Temple and Schur bounds for Ni₄ as a centred triangle

All 4 sites are Ni²⁺ (s = 1). H = Σ J Sᵢ·Sⱼ over 6 bonds (model values, cm⁻¹):
J = 16 on 1–2
J = 12 on 1–4
J = 8 on 1–3
J = −8 on 2–4, 3–4
J = −7 on 2–3
Bound E(S), the lowest energy of total spin S, and find the ground state's spin.

Bounds are rounded outwards (lower ones down, upper ones up), and the squared elements w and the terms of Schur's sum are rounded up. Errors and differences come from the printed numbers.

With S(…) summing spins, H is H₀ = −7 S₂·S₃ − 8 S(2,3)·S₄ + 12 S₁·S(2,3,4) plus V = 4 S₁·S₂ − 4 S₁·S₃. If S(2,3) and S(2,3,4) have spins a and b, H₀ has Kambe's levels ε = 0.5 a(a+1) − 10 b(b+1) + 6 S(S+1) + 10. Piece by piece,
  4 S₁·S₂ ≥ −4×1×(1 + 1) = −8
  −4 S₁·S₃ ≥ −4×1×1 = −4
So V ≥ −8 − 4 = −12.

By Weyl, a sector's nth level is at least its nth ε − 12; ρ is this bound for n = 2. Its first Kambe state has ⟨H⟩ = η ≥ E, where each bond of V adds J × projection factors × the dot product of the groups it joins. V's squared elements w to other states follow from 6j symbols, and only nonzero ones are listed. Temple gives E ≥ η − Σw/(ρ − η) if η < ρ. The Schur complement gives E ≥ L if L < ρ and Σ w/(ε − 12 − L) ≤ η − L.

S = 2, 6 multiplets: (a, b) = (2, 3) at ε = −71, (1, 2) at −13, (2, 2) at −11, (0, 1) at 26, …
  η = −71 + 4×(1/3)×(−4) − 4×(1/3)×(−4) = −71, and ρ = −25.
  To (1, 2) at −13: w = (4 + 4)²×7/15 < 29.87
  Temple: E ≥ −71 − 29.87/46 ≥ −71.650.
  Schur: L = −71.641 works, as 29.87/46.641 ≤ 0.6405 ≤ 0.641.

S = 1, 6 multiplets: (a, b) = (1, 2) at ε = −37, (2, 2) at −35, (0, 1) at 2, (1, 1) at 3, …
  η = −37 + 4×(1/4)×(−3) − 4×(1/4)×(−3) = −37, and ρ = −47.
  To (2, 2) at −35: w = (4 + 4)²×3/16 = 12
  To (0, 1) at 2: w = (4 + 4)²×5/9 < 35.56
  To (2, 1) at 5: w = (4 + 4)²×1/144 < 0.4445
  Temple fails, as η ≥ ρ.
  Schur: L = −48.173 works, as 12/1.173 + 35.56/38.173 + 0.4445/41.173 ≤ 10.2302 + 0.9316 + 0.0108 = 11.1726 ≤ 11.173.

S = 3, 3 multiplets: (a, b) = (2, 3) at ε = −35, (1, 2) at 23, (2, 2) at 25.
  η = −35 + 4×(1/3)×(−1) − 4×(1/3)×(−1) = −35, and ρ = 11.
  To (1, 2) at 23: w = (4 + 4)²×2/3 < 42.67
  Temple: E ≥ −35 − 42.67/46 ≥ −35.928.
  Schur: L = −35.91 works, as 42.67/46.91 ≤ 0.9097 ≤ 0.91.

Diagonalization certifies −71.51647 ≤ E(2) ≤ −71.51646. Errors from that upper end, relative to η − E ≈ −71 + 71.51646 = 0.51646, with Schur and Ritz keeping the lowest Kambe states exactly:
  Weyl: ≥ −83 (2224%)
  Temple: ≥ −71.650 (26%)
  1 state: ≥ −71.641 (24%), ≤ −71 (100%)
  2 states: ≥ −71.51733 (0.17%), ≤ −71.5104 (1.2%)
  3 states: ≥ −71.51729 (0.16%), ≤ −71.5106 (1.1%)
  5 states: ≥ −71.51647 (<0.01%), ≤ −71.51639 (0.014%)
With the true second level, about −14.49, in place of ρ, Temple's formula would give −71 − 29.87/56.51 ≈ −71.529, an error of 2.4%.

For other spins Weyl gives E(0) ≥ −22 from (0, 1), E(4) ≥ 1 from (2, 3). So S = 2 is lowest, by between −48.173 + 71.51646 = 23.34346 and −37 + 71.51647 = 34.51647 cm⁻¹.